The saturation field of the Hubbard model on the diamond chain with flux π

Spin-½ electrons move on an infinite one-dimensional lattice with sites A, B and C in each cell. Each cell's bonds, with the far end's cell offset in brackets, are A–B, A–C, B–A(1), with t = 1; C–A(1), with t = −1. Coordination numbers are 4 for A, and 2 for B and C.

  H = −Σ_bonds t T_ij + Σ_sites (U/2) q_i²,

with T_ij = Σ_σ (c†_iσ c_jσ + h.c.) and q_i = n_i − 1. Here U = 10. There is n = 1 electron per site. A field adds −ω times the total Sᶻ. What is the least ω = ω_c at which the state with all spins up is a ground state?

Bounds are rounded outwards (lower ones down, upper ones up), and Lanczos's values of Δ up. Percentages come from the printed bounds.

A lower bound on ω_c. The polarized state cannot hop, and is an eigenstate of H with energy 0 per site. If one flipped spin changes H by Δ, a dilute gas of them wins for ω < −Δ. Apply 2 S⁻_A − S⁻_B − S⁻_C, summed over the cells R with phase exp(ikR) at k = 0. Lanczos's recursion from this state has the diagonal elements 0, 10, 10 and squared couplings 12, 4. Two vectors give Δ = 5 − √(25 + 12) ≤ −1.0827, and three give −1.1156.
A larger basis has every configuration, up to translation, that H reaches in a few steps from a flip within one site. With 113 of them, the lowest Δ is about −1.116 at k = 0, −1.101 at π/6, −1.059 at π/3, −0.993 at π/2, −0.912 at 2π/3, −0.833 at 5π/6 and −0.796 at π. At k = 0 the proved bounds are:
steps | configurations | ω_c is at least
1 | 11 | 1.0827
2 | 23 | 1.1156
Going on to 113 configurations adds nothing at this precision.
The flip can also fall apart. A hole at k = 0 changes H by at most 3.0000, and a distant down electron at k = 0 by at most 3.0000, which together prove nothing.

An upper bound. Spread the terms of one cell of H − ωSᶻ over equivalent places in a cluster operator h. The whole is then a positive sum of symmetric copies of h, so if all spins up is lowest in each, it is an exact ground state. The table has the least ω for which this was proved, with each type of term's total shared equally and with the shares optimized. The equivalent sites are B ~ C. Symmetries may change signs of c, so within a type a hopping on a bond of opposite t counts with a minus sign. Sites are named by position, so B1 is site B of cell 1.
row | sites | bonds | equal weights | optimized | excess over 1.1156 | seconds
(a) | A0 B0 | 1 | 2.550 | 2.550 | 129% | <0.1
(b) | A0 B0 C0 | 2 | 2.099 | 2.099 | 88% | <0.1
(c) | A0 B0 A1 | 2 | 1.794 | 1.794 | 61% | <0.1
(d) | A0 B0 C0 A1 | 4 | 1.404 | 1.404 | 26% | <0.1
(e) | A0 B0 C0 A1 B1 | 5 | 1.582 | 1.258 | 13% | 0.3
(f) | A0 B0 C0 A1 B1 C1 | 6 | 1.699 | 1.170 | 4.9% | 0.8
(g) | A0 B0 C0 A1 B1 C1 A2 | 8 | 1.580 | 1.130 | 1.3% | 3

Row (a), with sites numbered from 1 as listed, has bonds 12. At ω = 2.55, take
  h = −4 T_12 + 5 q_1² + 10 q_2² − 2.55 Sᶻ_1 − 5.1 Sᶻ_2.
All spins up has −3.825. With Sᶻ lower by ½, 1, 3/2, … the lowest levels exceed that by about 4.33, 0.0002, 8.83, 7.65. So ω_c ≤ 2.55.

Row (b) has bonds 12 13. At ω = 2.1, take
  h = −4(T_12 + T_13)/2 + 5 q_1² + 10(q_2² + q_3²)/2 − 2.1 Sᶻ_1 − 4.2(Sᶻ_2 + Sᶻ_3)/2.
All spins up has −3.15. The levels exceed that by about 3.22, 0.002, 4.32, 2.10, 7.42, 6.30. So ω_c ≤ 2.1. The table's 2.099 has a separate certificate, not shown, with less rounded coefficients.

Row (e) has bonds 12 13 24 34 45. At ω = 1.26, take
  h = −0.626 T_12 − 0.625 T_13 − 1.129 T_24 + 1.129 T_34 − 0.491 T_45 − 0.06 q_1² + 5.06 q_4² + 5.05 q_2² + 5.05 q_3² − 0.1 q_5² − 0.406 Sᶻ_1 − 0.854 Sᶻ_4 − 1.111 Sᶻ_2 − 1.111 Sᶻ_3 − 0.298 Sᶻ_5.
All spins up has −1.89. The levels exceed that by about 0.001, 0.001, 0.04, 0.11, 0.25, 0.53, 1.59, 1.98, 3.36, 3.78. So ω_c ≤ 1.26. The table's 1.258 has a separate certificate.

Row (f) has bonds 12 13 24 34 45 46. At ω = 1.18, take
  h = −0.556 T_12 − 0.556 T_13 − 1.025 T_24 + 1.025 T_34 − 0.838(T_45 + T_46)/2 − 0.054 q_1² + 5.054 q_4² + 4.78 q_2² + 4.78 q_3² + 0.44(q_5² + q_6²)/2 − 0.348 Sᶻ_1 − 0.832 Sᶻ_4 − 0.952 Sᶻ_2 − 0.952 Sᶻ_3 − 0.456(Sᶻ_5 + Sᶻ_6)/2.
All spins up has −1.77. The levels exceed that by about 0.002, 0.005, 0.04, 0.09, 0.25, 0.31, 0.65, 0.73, 1.58, 1.92, 3.18, 3.54. So ω_c ≤ 1.18. The table's 1.170 has a separate certificate.

Row (g) is best, and equal weights reach only 1.404. Result: 1.1156 ≤ ω_c ≤ 1.13. So no larger complex can lie more than 0.0144 per flip below the best of the trial states. The upper bound comes from row (g), by a separate certificate that is not shown.